Glauber dynamics of the Ising antiferromagnet on the two-leg ladder

Every site of the two-leg ladder (each site has 2 leg bonds and 1 rung bond) has a spin + or −. A configuration's weight has a factor 1/2 per leg bond with equal spins and 2/5 per rung bond with equal spins. At rate 1 each site is redrawn given the rest. Bound the generator's least nonzero decay rate Δ, for all large periodic systems whose length is a multiple of 6 cells.

All bounds and ranges are rounded outwards (lower limits down, upper ones up). The percentage width comes from the printed bounds.

Dobrushin's bound. A one-site difference between two coupled copies heals at rate 1. It spreads to a neighbour no faster than its influence, the total variation by which it changes that neighbour's law. So Δ ≥ 1 − Σ influence. Throughout, outside neighbours are treated as independent, even if shared or adjacent, which only adds cases. A site's law, as one neighbour (the partner) changes, with one row for each value of its odds:
other neighbours | odds +:− without the partner | P(+) if the partner is +, − | influence
leg bond:
leg +, rung + | 1:5 | 1/11, 2/7 | 15/77
leg +, rung − | 5:4 | 5/13, 5/7 | 30/91
leg −, rung + | 4:5 | 2/7, 8/13 | 30/91
leg −, rung − | 5:1 | 5/7, 10/11 | 15/77
rung bond:
leg ++ | 1:4 | 1/11, 5/13 | 42/143
leg +− | 1:1 | 2/7, 5/7 | 3/7
leg −− | 4:1 | 8/13, 10/11 | 42/143
Here 1 − (2·30/91 + 1·3/7) is −8/91, so it fails.

Pairs. Minus the generator is a sum H of projectors hₓ = 1 − (conditional average over site x), which commute unless adjacent, so H² ≥ H + Σ{h,h′} over bonds. Also {h,h′} ≥ −c(h + h′), with c the two sites' maximal correlation given the rest. The largest distinct values:
bond | their odds without each other | joint weights | c²
leg | 5:4, 5:4 | [[25,40], [40,16]] | 1200²/(65·56·65·56) = 900/8281
rung | 1:1, 1:1 | [[2,5], [5,2]] | 21²/(7·7·7·7) = 9/49
So the largest c on each bond equals the largest influence, and this gains nothing on Dobrushin.

The coefficient of h may depend on the other sites, which h leaves alone. An exact check shows {h,h′} + ah + a′h′ ≥ 0 with these a, listed by the site's odds without its partner, for partner +, −:
leg bond: 1:5 → 0.285, 0.184; 5:4 → 0.33, 0.33; 4:5 → 0.33, 0.33; 5:1 → 0.184, 0.285
rung bond: 1:4 → 0.373, 0.283; 4:1 → 0.283, 0.373; 1:1 → 0.429, 0.429
Over its bonds, a site's a add up to 2·0.285 + 0.373 = 0.943 amid leg ++, rung +; 0.184 + 0.33 + 0.429 = 0.943 amid leg +−, rung +; 2·0.33 + 0.283 = 0.943 amid leg ++, rung −; 0.33 + 0.184 + 0.429 = 0.943 amid leg +−, rung −; 2·0.33 + 0.283 = 0.943 amid leg −−, rung +; 2·0.285 + 0.373 = 0.943 amid leg −−, rung −. The largest possible sum is 0.943, so Δ ≥ 0.057.

Clusters. A semidefinite program shares the products in H² among the bonds and the connected sets of k sites, so that each set's Σb{h,h′} + Σah is ≥ 0 for every boundary. Then Δ ≥ 1 − Σa, summed over the sets that contain a site.
k | shapes | boundary cases | Δ ≥ (each a constant) | Δ ≥ (each a depends on the neighbours) | unknowns in the latter | seconds
2 | 2 | 16 | fails (≈ −0.088) | 0.0584 | 14 | 0.03
3 | 2 | 60 | 0.0238 | 0.0955 | 55 | 0.1
4 | 5 | 173 | 0.0888 | 0.120 | 125 | 1
5 | 6 | 482 | 0.106 | 0.128 | 264 | 24
Without the positive products of non-neighbours, k = 5 gives 0.108.

Upper bound. Δ ≤ ⟨H²⟩/⟨H⟩ for any test function. Take Σεₓuₓ, with u = 1, −1 on +, − and ε alternating in sign. With dₓ = hₓuₓ, the ratio is 1 + 2Σ_bonds Re(ε*ε′)⟨dd′⟩/Σ_sites |ε|²⟨d²⟩. Each average lies between its extremes over all boundary conditions of a surrounding patch:
patch | ⟨d²⟩ | ⟨dd′⟩ leg | ⟨dd′⟩ rung | Δ ≤
6 sites (0.01 s) | 0.571 to 0.66 | 0.131 to 0.193 | 0.196 to 0.245 | 0.307
10 sites (0.02 s) | 0.607 to 0.628 | 0.146 to 0.154 | 0.215 to 0.226 | 0.193
14 sites (0.04 s) | 0.615 to 0.62 | 0.149 to 0.152 | 0.219 to 0.222 | 0.167
20 sites (0.6 s) | 0.6175 to 0.6183 | 0.1502 to 0.1504 | 0.2205 to 0.2209 | 0.158
Per cell, the last is 1 + (−4·0.1502 − 2·0.2205)/(2·0.6183). So 0.128 ≤ Δ ≤ 0.158, a width of 19% of the upper bound.